First hole band in a continuum model of WSe₂/MoSe₂ at 3.7°

Take a moiré period of 5.1 nm and a mass of 0.43 mₑ, rounded so that a wave p = (h, j), in reciprocal vectors 60° apart, costs 179|p|² = 179(h² + hj + j²) meV. Summing over g = (1, 0), (−1, 1), (0, −1), and with illustrative couplings, one valley's holes see −22 Σ cos(g·r + 95°). K is (1/3, 1/3). With bands E₁(k) ≤ E₂(k) ≤ …, bound the first one's width W and the gap Δ = min E₂ − max E₁.

Bounds not marked as approximate are rounded outwards (lower ones down, upper ones up), scaled squared distances up and margins down. Percentages and bounds on W and Δ come from the printed numbers.

The potential is at least −59.9, so H ≥ 179|p|² − 59.9. Using that on the waves beyond a cutoff, in the Schur complement, gives a lower matrix to set against Ritz's. At Γ and ±K, combine each wave with its turns by 120°, which takes (1, 0) to (−1, 1), and by 240°, weighted by 1, ωᵐ and ω²ᵐ, with ω = exp(2πi/3). H conserves this rotation index m, and the waves with |p|² ≤ 1/3 give these small matrices:

k | m | diagonal entry | lowest level ≤ | with more waves
Γ | 0 | 0 | 0 | [−4.2, −4.1]
Γ | 1 | – | – | [167.0, 167.1]
Γ | 2 | – | – | [167.0, 167.1]
K | 0 | 179/3 − 22 cos 95° ≈ 61.58 | 61.6 | [60.8, 60.9]
K | 1 | 179/3 − 22 cos 215° ≈ 77.69 | 77.7 | [75.0, 75.1]
K | 2 | 179/3 − 22 cos 335° ≈ 39.73 | 39.8 | [37.0, 37.1]

Time reversal gives −K the levels of K, with m = 1 and 2 exchanged. In the whole zone |k| ≤ 1/√3, and one lower matrix serves for all levels below 160 if the omitted waves lie higher:

waves | omitted waves at least | upper − lower for E₁ and E₂ at the corners
13 | 179(√4 − 1/√3)² − 59.9 ≈ 302 | up to about 0.97
19 | 179(√7 − 1/√3)² − 59.9 ≈ 706 | up to about 0.0033

The symmetry k → −k, the rotations and a mirror with complex conjugation leave 1/12 of the zone, a triangle with corners Γ = (0, 0), M = (1/2, 0) and K = (1/3, 1/3). Cut it into cells, and let μ ≤ E₁ be the lower matrix's least eigenvalue. For any point c, μ − 179|k − c|² is concave in k, so its least value at the corners bounds the whole cell. With rounded entries, four triangles give E₁ ≥ −4.3:

corners | μ there | c | 179 × squared distance to c | least difference
Γ, (1/4, 0), (1/12, 1/12) | −4.2, 6.3, −0.7 | (0.01, 0) | 0.1, 10.4, 3.3 | −4.3
(1/12, 1/12), (1/4, 0), (1/6, 1/6) | −0.7, 6.3, 9.7 | (1/12, 1/12) | 0, 3.8, 3.8 | −0.7
(1/6, 1/6), M, K | 9.7, 29.1, 37.0 | (1/6, 1/6) | 0, 15.0, 15.0 | 9.7
(1/4, 0), M, (1/6, 1/6) | 6.3, 29.1, 9.7 | (0.25, 0.01) | 0.1, 10.8, 3.3 | 6.2

From above, freeze each cell's lowest state at its centre. Its energy is convex in k, so the corners prove E₁ ≤ 45.1:

corners | frozen state's energy there
Γ, M, (1/6, 1/6) | −3.1, 38.3, 10.0
(1/6, 1/6), (1/3, 1/12), (1/4, 1/4) | 10.2, 19.9, 26.4
(1/4, 1/4), (1/3, 1/12), K | 26.3, 21.3, 45.1
(1/3, 1/12), M, K | 23.2, 31.5, 43.8

E₂ is bounded from below like E₁, after adding to the lower matrix a large multiple of the projector on the centre's lowest state, which has rank one. Conversely, E₁ ≤ −4.172 at Γ, E₁ ≥ 37.017 at K and E₂ ≤ 52.743 at M, so Δ ≤ 15.726 and W ≥ 41.189. The slack is the distance to that, as a share of it. Now bisect the worst cell repeatedly, each half keeping its parent's bound if that is better. Here the corner values and distances aren't rounded.

triangles, at most | min E₁ ≥ | max E₁ ≤ | min E₂ ≥ | W ≤ | slack | time
4 | −4.2 | 45.1 | 46.5 | 49.3 | 20% | 68 ms
16 | −4.19 | 37.40 | 52.45 | 41.59 | 0.97% | 0.2 s
64 | −4.183 | 37.020 | 52.740 | 41.203 | 0.034% | 0.9 s

So 41.189 ≤ W ≤ 41.203 and 15.720 ≤ Δ ≤ 15.726 meV. The band is isolated, with Δ/W ≥ 0.38, and has m = 0, 2 and 1 at Γ, K and −K.

As the amplitude varies from its 22 meV, these are the lowest state's m and the least margin by which it lies below the next:

amplitude | Γ | K | −K
2 | 0, by 177 | 2, by 2.0 | 1, by 2.0
6 | 0, by 173 | 2, by 6.1 | 1, by 6.1
20 | 0, by 163 | 2, by 21 | 1, by 21
60 | 0, by 165 | 2, by 71 | 1, by 71